The spectral gap from a supersymmetric partner

(a) On the line let W = x³ + x/4 − 2 and H₋ = −d²/dx² + W² − W′. Its gap Δ is the slowest relaxation rate of the diffusion dX = −2W(X)dt + √2·dB. Bound Δ.
(b) As in (a), with W = x³ + x/2 − 2.

Bounds are rounded outwards (lower ones down, upper ones up). Percentages come from the rounded numbers as printed.

(a) With Q = d/dx + W, H₋ = Q†Q annihilates the normalizable exp(−∫W). QQ† has the same spectrum without that zero, so Δ is the lowest level of H = QQ† = −d²/dx² + V, with V = W² + W′. Here V = x⁶ + x⁴/2 − 4x³ + 49x²/16 − x + 17/4.

As H = H₋ + 2W′ and
  2W′ − 1/2 = 6x² ≥ 0
the Bakry–Émery bound is Δ ≥ 1/2 = 0.5.

For real w(x), integrating ‖ψ′ + wψ‖² by parts gives H = A†A + U, with A = d/dx + w and U = V + w′ − w². As A†A ≥ 0, Δ ≥ inf U, and a number lies under U if the difference can be written with no negative term.

With w = ax², U = x⁶ + (1/2 − a²)x⁴ − 4x³ + 49x²/16 + (2a − 1)x + 17/4, and inf U is largest near a = 0.499. For w = x²/2,
  w′ = x and w² = x⁴/4
  U = x⁶ + x⁴/4 − 4x³ + 49x²/16 + 17/4
  U − 17/4 = x⁶ + x⁴/4 − 4x³ + 49x²/16 = x²(x − 1)²[(x + 1)² + 2] + x⁴/4 + x²/16 ≥ 0
so Δ ≥ 17/4 = 4.25.

With w = sx³ + kx² + bx + a, U = (1 − s²)x⁶ − 2ksx⁵ + (−2bs − k² + 1/2)x⁴ − (2as + 2bk + 4)x³ + (−2ak − b² + 3s + 49/16)x² + (−2ab + 2k − 1)x − a² + b + 17/4, and inf U is largest near a = −0.679, b = 1.51, k = −0.559 and s = 0.670. For w = 16x³/25 − 14x²/25 + 38x/25 − 17/25,
  w′ = 48x²/25 − 28x/25 + 38/25 and w² = 256x⁶/625 − 448x⁵/625 + 1412x⁴/625 − 1608x³/625 + 384x²/125 − 1292x/625 + 289/625
  U = 369x⁶/625 + 448x⁵/625 − 2199x⁴/1250 − 892x³/625 + 3821x²/2000 − 33x/625 + 13269/2500
  U − 21/4 = (121/10000)(x − 24/11)² + (369/625)x²(x² + 224x/369 − 7/4)² + (20672/230625)x²(x − 9963/10336)² + 5667x²/807500 ≥ 0
so Δ ≥ 21/4 = 5.25.

No orthogonality is needed for an upper bound on the partner. Take ψ = φ = e^(−(x − 1/3)²), so that ψ′/φ = 2/3 − 2x. Averaging over the normalized φ², x is Gaussian with mean 1/3 and variance 1/4, so ⟨x⟩ = 1/3, ⟨x²⟩ = 13/36, ⟨x³⟩ = 31/108, ⟨x⁴⟩ = 475/1296 and ⟨x⁶⟩ = 27739/46656. Then
  kinetic = ⟨4x² − 8x/3 + 4/9⟩ = 13/9 − 8/9 + 4/9 = 1
  potential = ⟨x⁶ + x⁴/2 − 4x³ + 49x²/16 − x + 17/4⟩ = 27739/46656 + 475/2592 − 31/27 + 637/576 − 1/3 + 17/4 = 108527/23328
and Δ ≤ 1 + 108527/23328 < 5.66.

So 5.25 ≤ Δ ≤ 5.66, a gap of 7.4% of Δ itself. Numerically (uncertified) Δ ≈ 5.539. On the same scale the lower bounds 0.50, 4.25 and 5.25 miss it by 91%, 23% and 5.2%, and the upper by 2.2%.

(b) Here V = x⁶ + x⁴ − 4x³ + 13x²/4 − 2x + 9/2.

As H = H₋ + 2W′ and
  2W′ − 1 = 6x² ≥ 0
the Bakry–Émery bound is Δ ≥ 1.

With w = ax², U = x⁶ + (1 − a²)x⁴ − 4x³ + 13x²/4 + (2a − 2)x + 9/2, and inf U is largest near a = 0.999. For w = x²,
  w′ = 2x and w² = x⁴
  U = x⁶ − 4x³ + 13x²/4 + 9/2
  U − 9/2 = x⁶ − 4x³ + 13x²/4 = x²(x² − 1)² + 2x²(x − 1)² + x²/4 ≥ 0
so Δ ≥ 9/2 = 4.5.

With w = bx + a, U = x⁶ + x⁴ − 4x³ + (13/4 − b²)x² − (2ab + 2)x − a² + b + 9/2, and inf U is largest near a = −0.983 and b = 1.61. For w = 5x/3 − 1,
  w′ = 5/3 and w² = 25x²/9 − 10x/3 + 1
  U = x⁶ + x⁴ − 4x³ + 17x²/36 + 4x/3 + 31/6
  U − 29/6 = x⁶ + x⁴ − 4x³ + 17x²/36 + 4x/3 + 1/3 = (x − 1)²[x²(x + 1)² + 3(x + 1/3)²] + 5x²/36 ≥ 0
so Δ ≥ 29/6 > 4.83.

Take ψ = φ = e^(−5(x − 1/2)²/4), so that ψ′/φ = 5/4 − 5x/2. Averaging over the normalized φ², x is Gaussian with mean 1/2 and variance 1/5, so ⟨x⟩ = 1/2, ⟨x²⟩ = 9/20, ⟨x³⟩ = 17/40, ⟨x⁴⟩ = 193/400 and ⟨x⁶⟩ = 1237/1600. Then
  kinetic = ⟨25x²/4 − 25x/4 + 25/16⟩ = 45/16 − 25/8 + 25/16 = 5/4
  potential = ⟨x⁶ + x⁴ − 4x³ + 13x²/4 − 2x + 9/2⟩ = 1237/1600 + 193/400 − 17/10 + 117/80 − 1 + 9/2 = 7229/1600
and Δ ≤ 5/4 + 7229/1600 = 9229/1600 < 5.77.

So 4.83 ≤ Δ ≤ 5.77, a gap of 17% of Δ itself. Numerically (uncertified) Δ ≈ 5.644. On the same scale the lower bounds 1.00, 4.50 and 4.83 miss it by 82%, 20% and 14%, and the upper by 2.2%.